Keeping one direction of a positive remainder for a quartic potential on the line

A particle on the line has H = −d²/dx² + V with V = x⁴ − x² + 9|x| (ħ²/2m = 1). E₀ is its lowest energy among odd states. Compare V with a solvable potential, then improve that bound by the Cauchy–Schwarz inequality.

Bounds are rounded outwards (lower ones down, upper ones up). Percentages come from the rounded numbers as printed.

Writing ψ = xf(|x|) makes f a radial function in 3 dimensions, with ∇²f = f″ + 2f′/x and weight x². Below, x stands for |x|.

With the Coulomb potential V₀ = −3/x, H₀ has levels eₙ = −9/(4(n + 1)²). It has φ = e^(−3x/2) at energy e₀ = −9/4 and a gap Δ = 27/16 above it. The remainder P = V − V₀ − 10 is nonnegative,
  x(V − V₀ − 10) = x⁵ − x³ + 9x² − 10x + 3 = (25/3)(x − 3/5)² + x²(x − 2/3)²(x + 4/3) + x³/3 + 2x²/27 ≥ 0
and dropping it gives E₀ ≥ −9/4 + 10 = 31/4.

Keep instead P ≥ |Pφ⟩⟨Pφ|/⟨P⟩ and H₀ ≥ e₀ + Δ(1 − |φ⟩⟨φ|). Their sum exceeds e₀ by at least the lower eigenvalue δ of a 2 × 2 matrix on the span of φ and Pφ, with trace Δ + ⟨P²⟩/⟨P⟩ and determinant Δ⟨P⟩. Averaging over the normalized φ², ⟨xⁿ⁺¹⟩/⟨xⁿ⟩ = (n + 3)/3, so ⟨1/x²⟩ = 9/2, ⟨1/x⟩ = 3/2, ⟨x⟩ = 1, ⟨x²⟩ = 4/3, ⟨x³⟩ = 20/9, ⟨x⁴⟩ = 40/9, ⟨x⁵⟩ = 280/27, ⟨x⁶⟩ = 2240/81 and ⟨x⁸⟩ = 22400/81. Then
  ⟨P⟩ = ⟨x⁴ − x² + 9x − 10 + 3/x⟩ = 40/9 − 4/3 + 9 − 10 + 9/2 = 119/18
  ⟨P²⟩ = ⟨x⁸ − 2x⁶ + 18x⁵ − 19x⁴ − 12x³ + 101x² − 186x + 154 − 60/x + 9/x²⟩ = 22400/81 − 4480/81 + 560/3 − 760/9 − 80/3 + 404/3 − 186 + 154 − 90 + 81/2 = 56693/162
  trace = 27/16 + (56693/162)/(119/18) = 133715/2448 and determinant = 357/32
so E₀ ≥ 31/4 + δ = 31/4 + 133715/4896 − √((133715/4896)² − 357/32) > 7.95. From above, φ itself gives E₀ ≤ 31/4 + 119/18 = 517/36 < 14.37.

The state f = e^(−a²x²/2) has ⟨xⁿ⁺²⟩/⟨xⁿ⟩ = (n + 3)/(2a²) and ⟨x⟩ = 2/(√π·a), and kinetic energy 3a²/2. So ⟨H⟩ = 3a²/2 + 15/(4a⁴) − 3/(2a²) + 18/(√π·a), which has a minimum near a = 1.59, and a = 2 gives E₀ ≤ 6 + 15/64 − 3/8 + 9/√π = 375/64 + 9/√π < 10.94.

So 7.95 ≤ E₀ ≤ 10.94, a gap of 29% of the height above the bottom of the well. Numerically (uncertified) E₀ ≈ 10.168. On the same scale the lower bounds 7.75 and 7.95 miss it by 24% and 22%, and the upper bounds 14.37 and 10.94 by 41% and 7.6%. The projection recovers 8.3% of what dropping P lost. Temple's inequality can't use this φ and this gap, because ⟨P⟩ ≥ Δ.